Weighted clusters for the spin-1/2 Heisenberg model on a modulated triangular lattice, J = (1, 0.5)

Spins 1/2 sit on an infinite triangular lattice with a periodic pattern of couplings. Its 2D cell has three sites (A1 to A3), and A2(1,0) is A2 shifted by (1,0) cells. Each cell's nine bonds form two symmetry classes:
class 1, J₁ = 1: A1–A2, A1–A3, A2–A3 (making triangles)
class 2, J₂ = 0.5: A1–A2(1,0), A1–A2(1,−1), A1–A3(0,−1), A1–A3(1,−1), A2–A3(−1,0), A2–A3(0,−1) (making a connected net)
H = Σ J Sᵢ·Sⱼ counts each bond once, with ħ = 1. Bound the ground-state energy per site, e.

Bounds are rounded outwards (lower ones down, upper ones up), and a tiny safety margin can shift even round values. Unless stated otherwise, gaps and percentages come from the printed numbers.

Let c₁, c₂ be the means of ⟨S·S⟩ over each class. Then e = c₁ + c₂. Adding angular momenta shows c₁ + 2c₂ ≥ −3/4 on a triangle (A1, A3, A2(1,0)) and 3c₁ ≥ −3/4 on a triangle (A1, A2, A3). Multiplying by 0.5 and 1/6 and summing gives e ≥ −0.5000.

Any state bounds e from above. These repeat a unit along the given cell vectors, perhaps with commuting or disjoint gates on top, so that interval arithmetic can evaluate them on the infinite lattice.
optimized unit | repeated by | e ≤
three unentangled spins | (1,0) (0,1) | −0.25 + 10⁻⁶
three spins with 9 commuting gates exp(−iθSᶻSᶻ), one a bond, in local axes | (1,0) (0,1) | −0.3476
one 15-site cluster | (2,−3) (1,1) | −0.3534
one 15-site cluster joined by three 4-site gates | (2,−3) (1,1) | −0.3629

For Anderson's cluster bound, spread one cell's total couplings, 3 for c₁ and 3 for c₂, over the matching terms in a cluster, to make an operator W. Averaged over its symmetry copies, ⟨W⟩ = 3e in the ground state, so e ≥ λ/3 for its lowest eigenvalue λ. The weights can be tuned, and other terms added with weights that cancel over equivalent places, since neither changes that average. These are six of 47 clusters tried with tuned weights, each the best trade-off of bound and simplicity in its size range, except V, picked as a weaker contrast:
I, A1 with four of its six neighbours: A1, A2, A3, A2(1,0), A3(0,−1)
II, A1 with its six neighbours and one further site: A1, A2(1,−1), A3(1,−1), A1(1,−1), A2(1,0), A3(0,−1), A2, A3
III, A1 with its six neighbours and four further sites: A1, A2, A3, A1(−1,1), A2(1,−1), A3(1,−1), A1(1,−1), A2(1,0), A3(0,−1), A1(1,0), A1(0,−1)
IV, a class-2 bond with its eight neighbours and three further sites: A1, A2(1,0), A3, A3(1,−1), A1(1,0), A1(0,1), A3(1,0), A2, A2(1,−1), A3(0,−1), A1(−1,1), A2(0,1), A1(1,−1)
V, a triangle with eight of its nine neighbours and two further sites: A1, A2, A3(0,−1), A1(−1,0), A2(1,−1), A1(0,−1), A2(0,−1), A3(−1,0), A3(1,−1), A2(1,0), A1(−1,1), A3(1,0), A3(−1,1)
VI, a triangle with eight of its nine neighbours and three further sites: A1, A2, A3(0,−1), A1(0,−1), A2(0,−1), A3(0,−2), A1(−1,0), A2(1,−1), A3(−1,0), A3(1,−1), A2(1,0), A1(−1,1), A2(−1,0), A1(1,−1)

The table has certified lower bounds on e, with the number of free weights in brackets. The gap is from a row's best bound to the best trial state's energy, relative to that energy's magnitude, 0.3629.
cluster | sites | bonds by class | equal weights | tuned weights | added pair terms | added four-site terms | gap | seconds
I | 5 | 3+4 | −0.5518 | −0.5001 (2) | none free | −0.5001 (3) | 38% | <0.1
II | 8 | 6+8 | −0.5177 | −0.4280 (6) | −0.4258 (9) | −0.4203 (24) | 16% | 0.2
III | 11 | 8+12 | −0.4953 | −0.4212 (9) | −0.4160 (19) | −0.4102 (123) | 13% | 7
IV | 13 | 10+16 | −0.4778 | −0.4149 (24) | −0.4079 (65) | not run | 12% | 10
V | 13 | 8+14 | −0.6121 | −0.4283 (10) | −0.4207 (27) | not run | 16% | 4
VI | 14 | 10+16 | −0.4770 | −0.4194 (12) | −0.4115 (34) | not run | 13% | 6
On IV, tuned weights close 55% of the gap from −0.4778 and added pair terms 6.1%. The 11 sites of III beat the 13 of V by 0.0105.

Number the sites of VI from 1 to 14. Each row's terms share its weight evenly.
for | terms | equal weight | mean in a ground state of that W | tuned weight
c₁ | 1–2 | 0.3 | −0.588 | 0.231
c₁ | 3–4, 3–5 | 0.6 | −0.443 | 1.344
c₁ | 4–5 | 0.3 | 0.147 | 0.341
c₁ | 7–9, 8–10 | 0.6 | −0.040 | 0.455
c₁ | 7–13, 8–14 | 0.6 | −0.548 | 0.355
c₁ | 9–13, 10–14 | 0.6 | −0.123 | 0.274
c₂ | 1–3, 2–3 | 0.375 | −0.031 | 0.991
c₂ | 1–8, 2–7 | 0.375 | −0.258 | 0.343
c₂ | 1–10, 2–9 | 0.375 | −0.026 | 0.182
c₂ | 1–11, 2–12 | 0.375 | −0.025 | 0.084
c₂ | 3–7, 3–8 | 0.375 | −0.032 | 0.907
c₂ | 4–6, 5–6 | 0.375 | −0.443 | 0.043
c₂ | 4–8, 5–7 | 0.375 | −0.137 | 0.376
c₂ | 9–12, 10–11 | 0.375 | −0.662 | 0.074
Equal weights let c₁ be −0.588 on 1–2 but 0.147 on the equivalent 4–5. Tuning gives these two terms the weights 0.23 and 0.34, and both means become −0.232 in a mixture of the tuned W's lowest states. For total Sᶻ = 0, 1, 2, 3, 4, W's lowest levels are −1.2582, −1.2582, −1.2482, −1.1981, −1.1039, and no other sector goes below the least of them. With these rounded weights, interval Cholesky factorization proves W ≥ −1.2583, so e ≥ −0.4195. The table's −0.4194 comes from a separate certificate, with the weights tuned to seven decimals.

That optimum still tells apart operators that the lattice makes equivalent. Added terms equalize the sets (a), (b) and (c) in turn, each the best of up to four tried, using ten of the 22 further free weights.
set | added terms | mean just before its turn | weight
(a) | S·S on 1–5, 2–4 | −0.070 | 0.003
(a) | S·S on 1–9, 2–10 | −0.076 | −0.048
(a) | S·S on 3–13, 3–14 | −0.016 | 0.104
(a) | S·S on 4–10, 5–9 | −0.086 | −0.053
(a) | S·S on 11–14, 12–13 | −0.134 | −0.006
(b) | S·S on 3–11, 3–12 | 0.039 | 0.053
(b) | S·S on 6–7, 6–8 | −0.080 | −0.074
(b) | S·S on 7–8 | −0.045 | 0.041
(b) | S·S on 11–12 | −0.383 | −0.02
(c) | S·S on 1–12, 2–11 | 0.126 | −0.061
(c) | S·S on 1–14, 2–13 | 0.181 | 0.045
(c) | S·S on 3–6 | 0.142 | −0.084
(c) | S·S on 4–7, 5–8 | 0.174 | 0.1
The 14 earlier weights are now 0.227, 1.486, 0.376, 0.36, 0.336, 0.215, 1.092, 0.326, 0.127, 0.106, 1.013, −0.017, 0.328, 0.025. With this rounding, W ≥ −1.2450, so e ≥ −0.4150, a gain of 0.0045. With unrounded weights, the three steps bring 42%, 36% and 22% of the gain. The table's −0.4115 comes from a separate certificate, with all 34 free weights tuned to seven decimals.

The best lower bound is the table's entry for IV with added pair terms, whose certificate isn't printed. So −0.4079 ≤ e ≤ −0.3629, which is 0.1129 to 0.1579 below the unentangled state's −0.25. Diagonalizing 18 sites with periods (2,−2) (1,2) gives an uncertified −0.4013.
uncertified mean | optimum of cluster IV | best trial state | difference × coefficient in e
c₁ | −0.2293 | −0.2233 | 0.0060
c₂ | −0.1786 | −0.1396 | 0.0390
The last column adds up to 0.0450, which is cluster IV's gap.

Retuning cluster IV, without added terms, at other values of J₂ gives these bounds, beside its uncertified means:
J₂ | e ≥ | c₁ | c₂
−0.1 | −0.2673 | −0.25 | 0.09
0.1 | −0.2788 | −0.25 | −0.15
0.3 | −0.3433 | −0.24 | −0.17
0.7 | −0.4915 | −0.22 | −0.20
0.9 | −0.5715 | −0.21 | −0.20
1.3 | −0.7377 | −0.19 | −0.21
Used as a trial state at another J₂, the original ground state has energy e + (2c₂)(J₂ − 0.5), which can't be below that row's bound. Since e ≤ −0.3629, J₂ = 1.3 gives c₂ ≥ (−0.7377 + 0.3629)/1.6 ≥ −0.235 and J₂ = 0.1 gives c₂ ≤ (−0.2788 + 0.3629)/(−0.8) ≤ −0.105.